The spin of three strongly repelling electrons on a ring of 12 sites

The 12 sites have one orbital each, and the 12 bonds are 1–2–…–12 and 1–12. The Hamiltonian is H = −t Σ hᵢⱼ + U Σ nᵢ↑nᵢ↓, where hᵢⱼ = Σσ (c†ᵢσ cⱼσ + h.c.) hops along a bond. Here t = 1, so energies are in units of t.

This finite Hubbard model holds three electrons, and E(S) is its lowest energy with total spin S. Which spin does the ground state have at large U, and from which U on can that be proved?

Each U that suffices for the proof is rounded up, and any U up to which a trial state wins is rounded down. Ratios come from the printed numbers.

The one-electron levels are ±2, ±1.73205 (twice), ±1 (twice) and 0 (twice). The fully polarized state fills the lowest three, for an energy of −5.4641 at any U. Let T be the hopping, P project on states with no doubly occupied site, and Q = 1 − P. At U = ∞ only PTP is left.

S | multiplets in P | in Q | lowest of T | lowest of PTP
1/2 | 440 | 132 | −5.7321 | −5.3811
3/2 | 220 | 0 | −5.4641 | −5.4641

The quartet wins at U = ∞, and since that state feels no repulsion, its energy E* ≈ −5.4641 is an upper bound at every U. For another spin, let γ be the height of PTP above E*, and κ the depth of T below E*, so that Q(H − E*)Q ≥ U − κ. With B = QTP, the Schur complement shows that this spin lies above E* once U > κ + ‖B(PTP − E*)⁻¹B†‖, and more crudely once U > κ + ‖B‖²/γ. For S = 1/2 the crude value is about 0.2680 + 8.23/0.0830. Keeping all of QHQ gives the exact U at which the spin passes E*. Each value is rounded up and verified (0.3 s in all), and covers every larger U.

S | κ | γ | ‖B‖² | U that suffices: crude | with the resolvent | with all of QHQ
1/2 | 0.2680 | 0.0830 | 8.23 | 99.5 | 8.91 | 5.06

So the ground state is a quartet for every U ≥ 5.06. The crude test asks for 20 times that, and the resolvent for 1.76 times. A trial state with S = 1/2 beats E* at U = 5.05 and below. Uncertified values of E(S) − E*, for the spins that depend on U, are:

U | S = 1/2
0.5 | −0.197
1 | −0.146
2 | −0.080
5 | −0.001
10 | 0.038
20 | 0.060

Other electron numbers N < 12 go the same way, where no spin has over 2600 multiplets. Near ties at U = ∞ are left undecided. Each other spin listed has no states in Q, and so stays above E* at every U.

N | E* | other S | κ | γ
2 | −3.8637 (S = 0) | 1 | −0.1317 | 0.1317
4 | −6.692 (S = 0 or 1, within 0.01) | – | – | –